Lowest energy at 5 flux quanta per cell in a hexagonal lattice with plane group p6

A spinless charge in the infinite plane has H = (−i∇ − A)² + V, with

V = 0.2 C₁ + 0.1 C₂
C₁ = cos(3x − y) + cos(2x − 3y) + cos(x + 2y)
C₂ = cos 3x + cos 3y + cos(3x − 3y)

The coordinates are the phases bᵢ·r of the cell's reciprocal basis, so ∇² = ∂x² + ∂x∂y + ∂y², with energies in units of ħ²b₁²/2m. Reciprocal vectors G = (h, j) have integer entries, and |G|² = h² + hj + j². Lengths are in units of 1/b₁. The field B = curl A is uniform, and B times the cell's area is 2π × 5. Bound the bottom E₀ of the spectrum.

Bounds are rounded outwards (lower ones down, upper ones up) unless marked ≈, and the factors exp(−X/2) and √(1 − exp(−X)) below are rounded up. Percentages come from the printed numbers.

The cell's area is 4π²/√0.75, so B ≈ 0.68916, and without V the Landau levels are (2n + 1)B. Term by term V ≥ −(0.2×3 + 0.1×3) = −0.9, and subdividing the cell proves V ≥ v = −0.397. Hence E₀ ≥ B + v ≥ 0.2921. By the diamagnetic inequality, E₀ is also at least its value with no field, which plane waves put above −0.0100. To mix the two, let K = (−i∇ − A)² ≥ B and write H = 0.9K + (0.1K + V). The bracket is at least the bottom of −0.1∇² + V, which plane waves put above −0.0821. So E₀ ≥ 0.9B − 0.0821 ≥ 0.5381, better than either.

Let P project on the lowest Landau level. It turns a wave exp(iG·r) into exp(−X/2) times a unitary, with X = |G|²/2B. These are the waves of V and V²:

wave | G² | sum of coefficients' sizes ≤ | X | exp(−X/2) ≤
C₁ | 7 | 3 | 5.08 | 0.079
C₂ | 9 | 3 | 6.53 | 0.039
C₃ = cos x + cos y + cos(x − y) | 1 | 3 | 0.726 | 0.696
C₄ = cos 2x + cos 2y + cos(2x − 2y) | 4 | 3 | 2.90 | 0.235
C₅ = cos(4x − y) + cos(3x − 4y) + cos(x + 3y) | 13 | 3 | 9.43 | 0.009
C₆ = cos(5x − 3y) + cos(3x + 2y) + cos(2x − 5y) | 19 | 3 | 13.8 | 0.002
C₇ = cos(5x − 4y) + cos(4x + y) + cos(x − 5y) | 21 | 3 | 15.2 | 0.001
C₈ = cos(6x − 3y) + cos(3x − 6y) + cos(3x + 3y) | 27 | 3 | 19.6 | 0.001
C₉ = cos(6x − 2y) + cos(4x − 6y) + cos(2x + 4y) | 28 | 3 | 20.3 | 0.001
C₁₀ = cos(6x − 4y) + cos(4x + 2y) + cos(2x − 6y) | 28 | 3 | 20.3 | 0.001
C₁₁ = cos(6x − y) + cos(5x − 6y) + cos(x + 5y) | 31 | 3 | 22.5 | 0.001
C₁₂ = cos 6x + cos 6y + cos(6x − 6y) | 36 | 3 | 26.1 | 0.001

So ‖PVP‖ ≤ 0.6×0.079 + 0.3×0.039 = 0.0591. Each wave leaks out of the level with amplitude √(1 − exp(−X)), so the squared coupling to higher levels is at most (0.6×0.997 + 0.3×1)² ≤ 0.807. It's also at most ‖PV²P‖, and
V² = 0.075 + 0.04 C₁ + 0.01 C₂ + 0.02 C₃ + 0.02 C₄ + 0.02 C₅ + 0.02 C₆ + 0.04 C₇ + 0.01 C₈ + 0.02 C₉ + 0.02 C₁₀ + 0.02 C₁₁ + 0.005 C₁₂
makes that at most 0.075 + 0.12×0.079 + 0.03×0.039 + 0.06×0.696 + 0.06×0.235 + 0.06×0.009 + 0.06×0.002 + 0.12×0.001 + 0.03×0.001 + 0.06×0.001 + 0.06×0.001 + 0.06×0.001 + 0.015×0.001 ≤ 0.143. The two blocks of H are at least B − 0.0591 ≥ 0.63006 and 3B + v ≥ 1.67048. The 2×2 matrix with that diagonal and squared coupling 0.143 gives E₀ ≥ 0.5071, which is no improvement. From above, the level's Gaussian state damps each wave by exp(−X). Centred at (1/6, 7/6)π, where C₁ ≈ −1.37 and C₂ ≈ −1.00, it gives E₀ ≤ 0.6874.

The unitaries for (1, 0) and (0, 1) commute up to exp(±2πi × 1/5), so they reduce to 5×5 clock and shift matrices, times phases exp(iθ₁) and exp(iθ₂). Now let P keep N levels. At each θ, Ritz's method gives an upper bound. Any E < (2N + 1)B + v is a lower one if no eigenvalue falls below it on subtracting [PV²P − (PVP)²]/[(2N + 1)B + v − E] (Schur). The best state's energy is stationary in θ, so a grid of half-spacing δ misses it by at most ½Σ|V(G)|(|h| + |j|)²δ² ≈ 7.70δ², an allowance that the lower bounds include.

N | (2N + 1)B + v | E₀ ≥ | E₀ ≤ | width/(B − E₀) | allowance for θ | time
1 | 1.67 | 0.5859 | 0.6606 | 186% | 0.0010 | 1.7 s
2 | 3.05 | 0.6315 | 0.6585 | 67% | 0.0010 | 1.9 s
4 | 5.81 | 0.6437 | 0.6535 | 24% | 0.0010 | 1.6 s
8 | 11.32 | 0.6476 | 0.6509 | 8.2% | 0.0010 | 3.2 s
20 | 27.86 | 0.6478 | 0.6490 | 3.0% | 0.0010 | 16 s

So 0.6478 ≤ E₀ ≤ 0.6490, and the lattice lowers the energy by between 0.0401 and 0.0414. The table's percentages take B − E₀ as 0.0401. The lowest level's upper bound alone finds 71% of the proved 0.0401. At other fields:

flux quanta | B | E₀ | B − E₀
0 | 0 | [−0.0100, −0.0099] | [0.0099, 0.0100]
3 | 0.413497 | [0.3942, 0.3972] | [0.0162, 0.0193]
5 | 0.68916 | [0.6478, 0.6490] | [0.0401, 0.0414]
10 | 1.37832 | [1.2533, 1.2535] | [0.1248, 0.1251]